Four particles on a line with contact forces, of masses 3, 1, 1 and ∞

In the 1D continuum (ħ = 1), four particles with masses 3, 1, 1 and ∞ have
H = p₁²/6 + p₂²/2 + p₃²/2 − 6δ(x₁₂) − δ(x₁₃) − 2δ(x₁₄) − 2δ(x₂₃) − 4δ(x₂₄) − δ(x₃₄).
E is the bottom of the spectrum, with particle 4 fixed, with no exchange symmetry imposed. Here xᵢⱼ = xᵢ − xⱼ.

Final and intermediate bounds are rounded outwards (lower ones down, upper ones up). Percentage gaps come from the printed bounds.

1. Pairs. If the momentum k is conjugate to a separation x, the lowest level of ak² − gδ(x) is −g²/(4a). A sum of such terms is at least the sum of their minima, and repulsions can be dropped. If each particle splits its kinetic energy equally among its pairs, they get a = 2/9, 2/9, 1/18, 1/3, 1/6, 1/6, and E ≥ −(36/(2/9) + 1/(2/9) + 4/(1/18) + 4/(1/3) + 16/(1/6) + 1/(1/6))/4 = −705/8 ≥ −88.13.

2. Local energy. The kinks of ψ = exp(−(1/4)(18|x₁₂| + 3|x₁₃| + 24|x₁₄| + 4|x₂₃| + 16|x₂₄| + 4|x₃₄|)) cancel every δ. With the particles in a given order, ψ decays along each gap at a rate that sums the coefficients across it. Let Q = Σ (change of rate at a particle)²/(its mass). With rates in units of 1/4, Hψ/ψ = −(1/32)Q. Up to symmetry the orders are
1234: rates 45, 47, 44; Q = 45²/3 + 2² + 3² = 688
1243: rates 45, 47, 11; Q = 45²/3 + 2² + 11² = 800
1324: rates 45, 50, 44; Q = 45²/3 + 5² + 6² = 736
1342: rates 45, 50, 38; Q = 45²/3 + 5² + 38² = 2144
1423: rates 45, 41, 11; Q = 45²/3 + 30² + 11² = 1696
1432: rates 45, 41, 38; Q = 45²/3 + 3² + 38² = 2128
2134: rates 38, 47, 44; Q = 38² + 9²/3 + 3² = 1480
2143: rates 38, 47, 11; Q = 38² + 9²/3 + 11² = 1592
2314: rates 38, 41, 44; Q = 38² + 3² + 3²/3 = 1456
2413: rates 38, 50, 11; Q = 38² + 39²/3 + 11² = 2072
3124: rates 11, 50, 44; Q = 11² + 39²/3 + 6² = 664
3214: rates 11, 41, 44; Q = 11² + 30² + 3²/3 = 1024
By Barta's inequality the worst order, 1342, gives E ≥ −(1/32)·2144 = −67.

3. The same ψ as a trial state. An order's weight is its relative multiplicity (1 unless marked) over the product of its rates:
Σ weights = 1/93060 + 1/23265 + 1/99000 + 1/85500 + 1/20295 + 1/70110 + 1/78584 + 1/19646 + 1/68552 + 1/20900 + 1/24200 + 1/19844 ≤ 0.00035684,
Σ weights·Q = 688/93060 + 800/23265 + 736/99000 + 2144/85500 + 1696/20295 + 2128/70110 + 1480/78584 + 1592/19646 + 1456/68552 + 2072/20900 + 664/24200 + 1024/19844 ≥ 0.48749,
so E ≤ −(1/32)·0.48749/0.00035684 ≤ −42.69.

Result: −67 ≤ E ≤ −42.69. Relative to the trial state's total binding, 42.69, the gaps are 106% (equal shares) and 56.9% (local energy). Orders equivalent to 1342 hold 3.3% of ψ², and those equivalent to 2143, with the largest weight, hold 14.3%.

The same argument bounds each pair of fragments. Their largest Q add up to one of these values, each shown for one split:
234 and 1: 20² + 8² = 464
134 and 2: 27²/3 + 7² = 292
124 and 3: 42²/3 + 34² = 1744
123 and 4: 21²/3 + 1² + 22² = 632
34 and 12: 4² + 18²/3 + 18² = 448
24 and 13: 16² + 3²/3 + 3² = 268
23 and 14: 4² + 4² + 24²/3 = 224
So the break-up threshold is at least −(1/32)·1744 = −54.5, which is too low for −42.69 to prove binding.

Second case. Four particles with masses 3, 1, 1 and ∞ have
H = p₁²/6 + p₂²/2 + p₃²/2 − 6δ(x₁₂) − δ(x₁₃) − 2δ(x₁₄) − 3δ(x₂₃) + δ(x₂₄) − 4δ(x₃₄).

1. Pairs. If each particle splits its kinetic energy equally among its attractive pairs, they get a = 11/36, 2/9, 1/18, 5/12, 1/6, and E ≥ −(36/(11/36) + 1/(2/9) + 4/(1/18) + 9/(5/12) + 16/(1/6))/4 = −34311/440 ≥ −77.98.

2. Local energy. The kinks of ψ = exp(−(1/4)(18|x₁₂| + 3|x₁₃| + 24|x₁₄| + 6|x₂₃| − 4|x₂₄| + 16|x₃₄|)) cancel every δ. With rates in units of 1/4, Hψ/ψ = −(1/32)Q. Up to symmetry the orders are
1234: rates 45, 29, 36; Q = 45²/3 + 16² + 7² = 980
1243: rates 45, 29, 25; Q = 45²/3 + 16² + 25² = 1556
1324: rates 45, 64, 36; Q = 45²/3 + 19² + 28² = 1820
1342: rates 45, 64, 20; Q = 45²/3 + 19² + 20² = 1436
1423: rates 45, 33, 25; Q = 45²/3 + 8² + 25² = 1364
1432: rates 45, 33, 20; Q = 45²/3 + 13² + 20² = 1244
2134: rates 20, 29, 36; Q = 20² + 9²/3 + 7² = 476
2143: rates 20, 29, 25; Q = 20² + 9²/3 + 25² = 1052
2314: rates 20, 33, 36; Q = 20² + 13² + 3²/3 = 572
2413: rates 20, 64, 25; Q = 20² + 39²/3 + 25² = 1532
3124: rates 25, 64, 36; Q = 25² + 39²/3 + 28² = 1916
3214: rates 25, 33, 36; Q = 25² + 8² + 3²/3 = 692
By Barta's inequality the worst order, 3124, gives E ≥ −(1/32)·1916 = −479/8 ≥ −59.88.

3. The same ψ as a trial state.
Σ weights = 1/46980 + 1/32625 + 1/103680 + 1/57600 + 1/37125 + 1/29700 + 1/20880 + 1/14500 + 1/23760 + 1/32000 + 1/57600 + 1/29700 ≤ 0.00038078,
Σ weights·Q = 980/46980 + 1556/32625 + 1820/103680 + 1436/57600 + 1364/37125 + 1244/29700 + 476/20880 + 1052/14500 + 572/23760 + 1532/32000 + 1916/57600 + 692/29700 ≥ 0.41352,
so E ≤ −(1/32)·0.41352/0.00038078 ≤ −33.93.

Result: −59.88 ≤ E ≤ −33.93. Relative to the trial state's total binding, 33.93, the gaps are 130% (equal shares) and 76.5% (local energy). Orders equivalent to 3124 hold 4.6% of ψ², and those equivalent to 2143, with the largest weight, hold 18.1%.

The same argument bounds each pair of fragments. Their largest Q (0 for one without attraction) add up to one of these values, each shown for one split:
234 and 1: 22² + 10² = 584
134 and 2: 27²/3 + 19² = 604
124 and 3: 42²/3 + 22² = 1072
123 and 4: 21²/3 + 3² + 24² = 732
34 and 12: 16² + 18²/3 + 18² = 688
24 and 13: 3²/3 + 3² = 12
23 and 14: 6² + 6² + 24²/3 = 264
So the break-up threshold is at least −(1/32)·1072 = −33.5, and the cluster is bound by at least 0.43.

Third case. Four particles with masses 3, 1, 1 and ∞ have
H = p₁²/6 + p₂²/2 + p₃²/2 − 4δ(x₁₂) − δ(x₁₃) − δ(x₁₄) − 6δ(x₂₃) − 2δ(x₂₄) − 4δ(x₃₄).

1. Pairs. If each particle splits its kinetic energy equally among its pairs, they get a = 2/9, 2/9, 1/18, 1/3, 1/6, 1/6, and E ≥ −(16/(2/9) + 1/(2/9) + 1/(1/18) + 36/(1/3) + 4/(1/6) + 16/(1/6))/4 = −645/8 ≥ −80.63.

2. Local energy. The kinks of ψ = exp(−(1/4)(12|x₁₂| + 3|x₁₃| + 12|x₁₄| + 12|x₂₃| + 8|x₂₄| + 16|x₃₄|)) cancel every δ. With rates in units of 1/4, Hψ/ψ = −(1/32)Q. Up to symmetry the orders are
1234: rates 27, 35, 36; Q = 27²/3 + 8² + 1² = 308
1243: rates 27, 35, 31; Q = 27²/3 + 8² + 31² = 1268
1324: rates 27, 52, 36; Q = 27²/3 + 25² + 16² = 1124
1342: rates 27, 52, 32; Q = 27²/3 + 25² + 32² = 1892
1423: rates 27, 39, 31; Q = 27²/3 + 8² + 31² = 1268
1432: rates 27, 39, 32; Q = 27²/3 + 7² + 32² = 1316
2134: rates 32, 35, 36; Q = 32² + 3²/3 + 1² = 1028
2143: rates 32, 35, 31; Q = 32² + 3²/3 + 31² = 1988
2314: rates 32, 39, 36; Q = 32² + 7² + 3²/3 = 1076
2413: rates 32, 52, 31; Q = 32² + 21²/3 + 31² = 2132
3124: rates 31, 52, 36; Q = 31² + 21²/3 + 16² = 1364
3214: rates 31, 39, 36; Q = 31² + 8² + 3²/3 = 1028
By Barta's inequality the worst order, 2413, gives E ≥ −(1/32)·2132 = −533/8 ≥ −66.63.

3. The same ψ as a trial state.
Σ weights = 1/34020 + 1/29295 + 1/50544 + 1/44928 + 1/32643 + 1/33696 + 1/40320 + 1/34720 + 1/44928 + 1/51584 + 1/58032 + 1/43524 ≤ 0.00030134,
Σ weights·Q = 308/34020 + 1268/29295 + 1124/50544 + 1892/44928 + 1268/32643 + 1316/33696 + 1028/40320 + 1988/34720 + 1076/44928 + 2132/51584 + 1364/58032 + 1028/43524 ≥ 0.38974,
so E ≤ −(1/32)·0.38974/0.00030134 ≤ −40.41.

Result: −66.63 ≤ E ≤ −40.41. Relative to the trial state's total binding, 40.41, the gaps are 99.5% (equal shares) and 64.9% (local energy). Orders equivalent to 2413 hold 6.4% of ψ², and those equivalent to 1243, with the largest weight, hold 11.3%.

The same argument bounds each pair of fragments. Their largest Q add up to one of these values, each shown for one split:
234 and 1: 20² + 28² = 1184
134 and 2: 15²/3 + 19² = 436
124 and 3: 24²/3 + 20² = 592
123 and 4: 24² + 9²/3 + 15² = 828
34 and 12: 16² + 12²/3 + 12² = 448
24 and 13: 8² + 3²/3 + 3² = 76
23 and 14: 12² + 12² + 12²/3 = 336
So the break-up threshold is at least −(1/32)·1184 = −37, and the cluster is bound by at least 3.41.